Bounds at every coupling for a quadratic-plus-octic potential in two dimensions

A particle in two dimensions has H = −∇² + V with V = −r² + gr⁸ (ħ²/2m = 1). E₀ is its lowest energy. Enclose E₀ for every g > 0 between two values of a single function.

Bounds are rounded outwards (lower ones down, upper ones up). Percentage gaps come from the rounded numbers as printed.

The ground state has no node, so work among radial states. Here ∇²ψ = ψ″ + ψ′/r, with weight r.

With s = √⟨r²⟩, the uncertainty principle puts the kinetic energy at or above 1/s², and ⟨r⁸⟩ ≥ s⁸. So E₀ ≥ ε(g), the minimum of Φ(s) = gs⁸ − s² + 1/s². Setting Φ′ = 0 gives
  g = 1/(4s⁶) + 1/(4s¹⁰) and ε = 5/(4s²) − 3s²/4
which is the global minimum, as Φ(t) − ε = (t² − s²)²[1/s⁴ + g(t⁶ + 2s²t⁴ + 3s⁴t²)]/t².

The state ψ = e^(−ar²/2) with a = 1/s² saturates the first inequality, but has ⟨r⁸⟩ = 24/a⁴ = 24s⁸. So ε(g) ≤ E₀ ≤ ε(24g), and as g → ∞ the ratio of the bounds tends to 24^(1/5) ≈ 1.89. At g = 1/10, 1 and 10, Φ is least near s = 1.236, 0.9186 and 0.7071, and at 24 times those couplings near 0.8290, 0.6437 and 0.5065.

At three couplings, the last bounds on E₀ and their gap as a share of the kinetic energy are
g | lower | upper | numerical (uncertified) | kinetic energy (uncertified) | gap
1/10 | −0.33 | 1.31 | 0.97 | 1.31 | 125%
1 | 0.84 | 2.71 | 2.34 | 2.17 | 86%
10 | 2.12 | 4.69 | 4.18 | 3.53 | 73%